Quantum free energy of two coupled double wells at T = 1/3

With ħ and Boltzmann's constant 1, H = (p_x² + p_y²)/2 + V on the whole plane, and V = −(1/4)x² − (1/4)xy − (1/4)y² + (1/4)x⁴ + (1/4)y⁴. Bound F = −T ln Z, where Z = tr e^(−H/T).

Bounds are rounded outwards (lower ones down, upper ones up), and the gaps between them come from the printed numbers, unless stated otherwise.

Take a Gaussian state centred at 0 with covariances [5/9, 1/9; 1/9, 5/9] in position and [4/7, −1/14; −1/14, 4/7] in momentum. By Wick, ⟨x⁴⟩ = 25/27, ⟨y⁴⟩ = 25/27, ⟨x²⟩ = 5/9, ⟨xy⟩ = 1/9 and ⟨y²⟩ = 5/9, so ⟨H⟩ = 4/7 + 25/108 + 25/108 − 5/36 − 1/36 − 5/36 = 551/756. The covariances' product has eigenvalues (n + ½)² = 2/7, 1/3, and those Bose occupations give the entropy S = Σ[(n + 1)ln(n + 1) − n ln n] ≈ 0.4296. Any state has ⟨H⟩ − TS ≥ F (Gibbs–Bogoliubov), so F ≤ 0.5857.

Oscillator states |n,m⟩ of frequencies 1 and 1 have ⟨H⟩ = (3/8)n² + (3/8)m² + (5/8)n + (5/8)m + 5/8, whose lowest values are 0.625, 1.625, 1.625, 2.625, 3.375, 3.375. By Peierls's inequality their Boltzmann factors sum to at most Z, so all those with n, m ≤ 17 together give F ≤ 0.5925.

From below, V = (1/4)x² − (1/4)xy + (1/4)y² − 1/2 + P with P = (1/4)(x² − 1)² + (1/4)(y² − 1)² ≥ 0. Dropping P lowers every level, and leaves a harmonic well with floor −1/2, Hessian [1/2, −1/4; −1/4, 1/2] and ω² = 1/4, 3/4. The floor plus Σ T ln(2 sinh(ω/2T)), about −0.5000 + 0.1658 + 0.4072, gives F ≥ 0.0730.

Golden–Thompson, tr e^(A+B) ≤ tr e^A e^B, puts F above its classical value: Z ≤ (T/2π) ∫e^(−V/T). The first factor is 0.05305, and interval arithmetic puts the integral at most 8.423, so F ≥ 0.2685.

Jensen's inequality for paths about their centroid (Feynman–Hibbs) smears V with variance 1/(12T) = 1/4 into (1/4)x⁴ + (1/4)y⁴ + (1/8)x² − (1/4)xy + (1/8)y² − 1/32. The same formula then bounds Z from below, with an integral of at least 3.284, so F ≤ 0.5825.

Another split, picked for its gap in a larger basis, is V = (5/4)x² − (1/4)xy + (5/4)y² − 9/2 + P with P = (1/4)(x² − 3)² + (1/4)(y² − 3)². Now keep P, and let Π project on the harmonic well's states of few quanta. The levels of ΠHΠ bound F from above. Replacing P by the smaller PΠ(ΠPΠ)⁻¹ΠP (Bazley–Fox) bounds it from below, and changes only finitely many harmonic levels, so the rest sum exactly. Gaps are relative to the estimated mean energy above V's minimum, Δ ≈ 0.983.
quanta | states | F ≥ | F ≤ | gap/Δ | time
1 | 3 | −0.332 | 0.738 | 109% | <0.01 s
2 | 6 | 0.433 | 0.569 | 14% | <0.01 s
4 | 15 | 0.5348 | 0.5420 | 0.73% | <0.01 s
6 | 28 | 0.53743 | 0.53823 | 0.081% | <0.01 s
8 | 45 | 0.53763 | 0.53776 | 0.013% | <0.01 s
12 | 91 | 0.5376693 | 0.5376716 | 0.00023% | 0.02 s
16 | 153 | 0.5376699 | 0.5376700 | 1.0×10⁻⁵% | 0.06 s
With 15 states the first levels lie in [0.582, 0.586], [1.34, 1.38], [1.61, 1.65], [2.30, 2.36], [2.80, 2.89], [2.90, 2.97]. With the first split, 45 states would leave an unrounded gap of 1.3% of Δ. That split's harmonic bound beats the first row's lower bound.

These are the bounds on F over a range of temperatures, with each simple method's parameters chosen anew.
T | harmonic: F ≥ | classical: F ≥ | 153 states | Gaussian: F ≤ | Peierls: F ≤ | Hibbs: F ≤
2/3 | −0.380 | 0.037 | [0.235, 0.236] | 0.327 | 0.318 | 0.249
1/3 | 0.073 | 0.268 | [0.537, 0.538] | 0.586 | 0.593 | 0.583
1/6 | 0.177 | 0.216 | [0.581, 0.582] | 0.619 | 0.625 | 0.748
1/12 | 0.190 | 0.096 | [0.583, 0.584] | 0.619 | 0.625 | 1.492